Casimir bounds for a Heisenberg magnet in a field on an infinite decorated chain of four sites per cell

Site i has spin sᵢ and spin vector Sᵢ (ħ = 1). H is the sum of h over all shifts of the site numbers by multiples of 4. Enclose the ground-state energy per cell, e₀, for
  h = S₁·S₂ + S₁·S₃ + S₁·S₆ + S₂·S₃ + S₂·S₄ + S₂·S₆ + S₃·S₅ + S₃·S₆ − 3(S₁ᶻ + S₂ᶻ + S₃ᶻ + S₄ᶻ), with all spins 1/2

Bounds are rounded outwards (lower ones down, upper ones up). Percentages come from the rounded numbers as printed.

Giving each term its own lowest eigenvalue, e₀ ≥ −12. Larger blocks can do better, and the addition of angular momenta solves some of them. Translates of a term count as the same term.

If the spins of two groups of sites add up to p ≥ q, the scalar product of their spin vectors is at least −q(p + 1). Two groups of sites whose spins add up to p and q have, at total spin S, a scalar product of at least [S(S+1) − p(p+1) − q(q+1)]/2. When a block's field μ equals one of its allowed values of S, S(S+1)/2 − μS is least there. Allowing single bonds to take shares of the field, write h as the sum of the left sides in
  2(−S₄ᶻ) ≥ −1
  S₅·S₃ − (S₃ + S₅)ᶻ ≥ (2 − 2·(3/4))/2 − 1 = −3/4
  S₁·S₂ − (S₁ + S₂)ᶻ ≥ −3/4
  S₁·S₃ − (S₁ + S₃)ᶻ ≥ −3/4
  S₁·S₆ ≥ −(1/2)·(3/2) = −3/4
  S₆·S₂ ≥ −3/4
  S₆·S₃ − (S₃ + S₆)ᶻ ≥ −3/4
  S₂·S₃ ≥ −3/4
  S₂·S₄ − (S₂ + S₄)ᶻ ≥ −3/4
The shared terms add up: −2 − 1 = −3 for S₄ᶻ; −1 − 1 − 1 = −3 for S₁ᶻ, S₃ᶻ, S₂ᶻ. So e₀ ≥ −7.

Allowing stars (a site with some of its neighbours), write h as the sum of the left sides in
  2(−S₄ᶻ) ≥ −1
  S₅·S₃ − (S₃ + S₅)ᶻ ≥ −3/4
  (1/2)[S₁·S₂ − (S₁ + S₂)ᶻ] ≥ (1/2)[(2 − 2·(3/4))/2 − 1] = −3/8
  S₁·S₃ − (S₁ + S₃)ᶻ ≥ −3/4
  (1/2)[S₁·S₆ − (S₁ + S₆)ᶻ] ≥ −3/8
  (1/2)[S₆·S₃ − (S₃ + S₆)ᶻ] ≥ −3/8
  (1/2)[S₂·S₃ − (S₂ + S₃)ᶻ] ≥ −3/8
  S₂·S₄ − (S₂ + S₄)ᶻ ≥ −3/4
  (1/2)S₆·(S₁ + S₂ + S₃ + S₅ + S₇ + S₁₀) ≥ −(1/2)·(1/2)·4 = −1
Here −2 − 1 = −3 for S₄ᶻ; −1 − 1/2 − 1 − 1/2 = −3 for S₁ᶻ; −1 − 1 − 1/2 − 1/2 = −3 for S₃ᶻ; 1/2 + 1/2 = 1 for S₁·S₂, S₁·S₆, S₃·S₆, S₂·S₃; −1/2 − 1/2 − 1/2 − 1/2 − 1 = −3 for S₂ᶻ; (1/2)·2 = 1 for S₂·S₆. So e₀ ≥ −23/4 = −5.75.

Over all pairs of a group with total spin S, Σ Sᵢ·Sⱼ = [S(S+1) − Σ sᵢ(sᵢ+1)]/2. Allowing fully connected groups, write h as the sum of the left sides in
  (7/5)(−S₄ᶻ) ≥ −7/10
  S₅·S₃ − (S₃ + S₅)ᶻ ≥ −3/4
  (3/10)[S₁·S₃ − (S₁ + S₃)ᶻ] ≥ (3/10)[(2 − 2·(3/4))/2 − 1] = −9/40
  (3/10)[S₆·(S₁ + S₈) − (3/2)(S₁ + S₆ + S₈)ᶻ] ≥ (3/10)[(15/4 − 3/4 − 2)/2 − 9/4] = −21/40
  (3/20)S₆·(S₂ + S₁₀) ≥ −(3/20)·(1/2)·2 = −3/20
  (3/10)[S₆·(S₃ + S₈) − (3/2)(S₃ + S₆ + S₈)ᶻ] ≥ −21/40
  (1/10)[S₂·(S₁ + S₄) − (3/2)(S₁ + S₂ + S₄)ᶻ] ≥ (1/10)[(15/4 − 3/4 − 2)/2 − 9/4] = −7/40
  (1/10)[S₂·(S₃ + S₄) − (3/2)(S₂ + S₃ + S₄)ᶻ] ≥ −7/40
  (1/5)[S₂·(S₁ + S₃ + S₄) − 2(S₁ + S₂ + S₃ + S₄)ᶻ] ≥ (1/5)[(6 − 3/4 − 15/4)/2 − 4] = −13/20
  (7/10)[S₁·S₂ + S₁·S₃ + S₁·S₆ + S₂·S₃ + S₂·S₆ + S₃·S₆ − (S₁ + S₂ + S₃ + S₆)ᶻ] ≥ (7/10)[(2 − 4·(3/4))/2 − 1] = −21/20
Here −7/5 − (3/10)·(3/2) − (3/10)·(3/2) − (1/10)·(3/2) − (1/10)·(3/2) − (1/5)·2 = −3 for S₄ᶻ; −1 − 3/10 − (3/10)·(3/2) − (1/10)·(3/2) − (1/5)·2 − 7/10 = −3 for S₁ᶻ, S₃ᶻ; 3/10 + 7/10 = 1 for S₁·S₃, S₁·S₆, S₃·S₆; 3/10 + 3/10 + 1/10 + 1/10 + 1/5 = 1 for S₂·S₄; −(3/10)·(3/2) − (3/10)·(3/2) − (1/10)·(3/2) − (1/10)·(3/2) − (1/5)·2 − (7/10)·2 = −3 for S₂ᶻ; (3/20)·2 + 7/10 = 1 for S₂·S₆; 1/10 + 1/5 + 7/10 = 1 for S₁·S₂, S₂·S₃. So e₀ ≥ −4.925. Allowing bipartite blocks (two groups with every bond between them) gains nothing.

For an upper bound, take the state, repeated every eight sites, with
  S₆ and S₂ + S₃ + S₅ + S₇ + S₈ (spin 5/2) coupled to spin 2 up, with scalar product −7/4 and ⟨S₂ᶻ⟩ = ⟨S₃ᶻ⟩ = ⟨S₅ᶻ⟩ = ⟨S₇ᶻ⟩ = ⟨S₈ᶻ⟩ = 7/15, ⟨S₆ᶻ⟩ = −1/3
  S₁ᶻ = S₄ᶻ = 1/2
In a group of sites at its largest spin p, Sᵢ acts as sᵢ/p times the group's spin, and an inner bond gives sᵢsⱼ. The moments follow from a rule: if spins p and q are coupled to total spin S with Sᶻ = S, the first has the mean z component [S(S+1) + p(p+1) − q(q+1)]/(2S + 2). A bond between separate factors of the state gives ⟨Sᵢᶻ⟩⟨Sⱼᶻ⟩. Two cells give e₀ ≤ [(1/2)·(7/15) + (1/2)·(7/15) + (1/2)·(−1/3) + 1/4 + (7/15)·(1/2) − 7/20 + 1/4 − 7/20 − 7/20 + 1/4 + (7/15)·(7/15) − 7/20 − 7/20 + (−1/3)·(7/15) + (7/15)·(1/2) + (7/15)·(7/15) − 3·3]/2 = −1343/300 ≤ −4.4766.

Hence −4.925 ≤ e₀ ≤ −4.4766, a gap of 10% of the trial energy's depth below the spectrum's mean (at 0). A ring of 12 sites, which the trial state does not fit, gives −4.457 (uncertified).